3-state Potts model on the lattice of coupled ladders, with J₁, J₁′, J₂, J₃ and J₄

The infinite lattice of coupled ladders has sites (0,0), (3,0), repeated with periods (0,3) and (7,0), with metric R² = x² + y². Each site has one of 3 colours s, and H = Σ J δ(sᵢ, sⱼ), counting each pair once, with couplings labelled by symmetry class.

class | R² | example | pairs per site
1 | 9 | (0,0) to (0,3) | 1
1′ | 9 | (0,0) to (3,0) | 1/2
2 | 16 | (−4,0) to (0,0) | 1/2
3 | 18 | (0,0) to (3,3) | 1
4 | 25 | (−4,0) to (0,3) | 1

Bound the ground-state energy per site, E₀, for (J₁, J₁′, J₂, J₃, J₄) = (8, 3, 5, 6, 1), (5, 5, 2, 3, 4) and (3, −3, 1, −1, 1).

With spatial averages P = ⟨δ(sᵢ, sⱼ)⟩, the energy per site is E = J₁P₁ + (1/2)J₁′P₁′ + (1/2)J₂P₂ + J₃P₃ + J₄P₄. An inequality that holds in every state of a small cluster can be averaged over all the cluster's symmetry images. That makes it a linear constraint on these moments in any configuration, periodic or not. Below, a, b, c, … are the values on a cluster's sites, in order, and brackets give the classes of their pairs. Each step adds a constraint that the last optimum violates, and minimizes E again. The steps were picked from a wider search, with the final certificate known.

For (8, 3, 5, 6, 1), E = 8P₁ + (3/2)P₁′ + (5/2)P₂ + 6P₃ + P₄. Term by term, E ≥ 0 at the moments (P₁, P₁′, P₂, P₃, P₄) = (0, 0, 0, 0, 0).
On the square a (0,0), b (3,0), c (0,3), d (3,3) [ac, bd in class 1; ab, cd in 1′; ad, bc in 3], unit weights give ⟨Σ N²⟩ = 4 + 4P₁ + 4P₁′ + 4P₃ ≥ 4+1+1, or L₁ = −1 + 2P₁ + 2P₁′ + 2P₃ ≥ 0. Here N is the total weight of the sites of one colour, and 3 integers with a given sum have the least Σ N² when as equal as possible. It was −1 at the last optimum; now linear programming gives E ≥ 3/4 at (0, 1/2, 0, 0, 0).
On the rectangle a (−4,0), b (0,0), c (−4,3), d (0,3) [ac, bd in 1; ab, cd in 2; ad, bc in 4], unit weights give ⟨Σ N²⟩ = 4 + 4P₁ + 4P₂ + 4P₄ ≥ 4+1+1, or L₂ = −1 + 2P₁ + 2P₂ + 2P₄ ≥ 0. It was −1; now E ≥ 5/4 at (0, 1/2, 0, 0, 1/2).
The certificate is E − 5/4 = (3/4)L₁ + (1/2)L₂ + (11/2)P₁ + (3/2)P₂ + (9/2)P₃, in which no term is negative. From above, a search of periodic cells suggests colour 1 where x + 7y ≡ 3 mod 14; colour 2 for 0; otherwise colour 3 (4-site cell). Per cell 0 of 4, 1 of 2, 0 of 2, 0 of 4 and 2 of 4 pairs are alike, which matches the optimum, so E₀ = 5/4.
Relative to the ordering energy (a uniformly random configuration’s energy minus this one’s), 19/3 − 5/4 = 61/12, the gap went 25%, 9.8%, 0, and dropping one constraint reopens it to 15% (L₁) or 9.8% (L₂). For general couplings the multipliers are J₁′/4 on L₁, J₄/2 on L₂, (2J₁ − J₁′ − 2J₄)/2 on P₁, (J₂ − 2J₄)/2 on P₂ and (2J₃ − J₁′)/2 on P₃. Varying J₂ alone, the proof holds for J₂ ≥ 2. Below 2 the structure is beaten by colour 1 where 2x + 7y ≡ 6 mod 14; colour 2 for 0; otherwise colour 3 (4-site cell), with moments (0, 1/2, 1/2, 0, 0).

For (5, 5, 2, 3, 4), E = 5P₁ + (5/2)P₁′ + P₂ + 3P₃ + 4P₄. With L₁ and L₂, E ≥ 7/4 at (0, 1/2, 1/2, 0, 0).
The certificate is E − 7/4 = (5/4)L₁ + (1/2)L₂ + (3/2)P₁ + (1/2)P₃ + 3P₄. Take colour 1 where 2x + 7y ≡ 6 mod 14; colour 2 for 0; otherwise colour 3 (4-site cell). Per cell 0 of 4, 1 of 2, 1 of 2, 0 of 4 and 0 of 4 pairs are alike, which matches the optimum, so E₀ = 7/4.
Relative to the ordering energy, 31/6 − 7/4 = 41/12, dropping one constraint reopens the gap to 37% (L₁) or 15% (L₂). As P₁′ = 1/2 + (1/2)L₁ − P₁ − P₃, any configuration within ε of E₀ has 1/2 − 2ε ≤ P₁′ ≤ 1/2 + (2/5)ε.

For (3, −3, 1, −1, 1), E = 3P₁ − (3/2)P₁′ + (1/2)P₂ − P₃ + P₄. With L₁ and L₂, E ≥ −9/4 at (0, 1, 1/2, 1, 0).
On (0,0), (3,0), (0,3) [ac in 1; ab in 1′; bc in 3], weights 1, −1, 1 give ⟨Σ N²⟩ = 3 + 2P₁ − 2P₁′ − 2P₃ ≥ 1, or L₃ = 1 + P₁ − P₁′ − P₃ ≥ 0. It was −1; now E ≥ −5/4 at (0, 1, 1/2, 0, 0).
The certificate is E + 5/4 = (1/4)L₂ + L₃ + (3/2)P₁ + (1/2)(1 − P₁′) + (1/2)P₄. Take colour 1 where 2x + 7y ≡ 0, 6 mod 28; colour 2 for 14, 20; otherwise colour 3 (8-site cell). Per cell 0 of 8, 4 of 4, 2 of 4, 0 of 8 and 0 of 8 pairs are alike, which matches the optimum, so E₀ = −5/4.
Relative to the ordering energy, 2/3 + 5/4 = 23/12, the gap went 52%, 0, and dropping one constraint reopens it to 13% (L₂) or 52% (L₃). The simpler choice of colour 1 where y ≡ 0 mod 2; otherwise colour 2 (4-site cell) has moments (0, 1, 1, 0, 0), so the certificate's nonzero term is L₂ = 1, and it lies (1/4)·1 = 1/4 above the lower bound.

The searches whose results were kept took 0.2 s.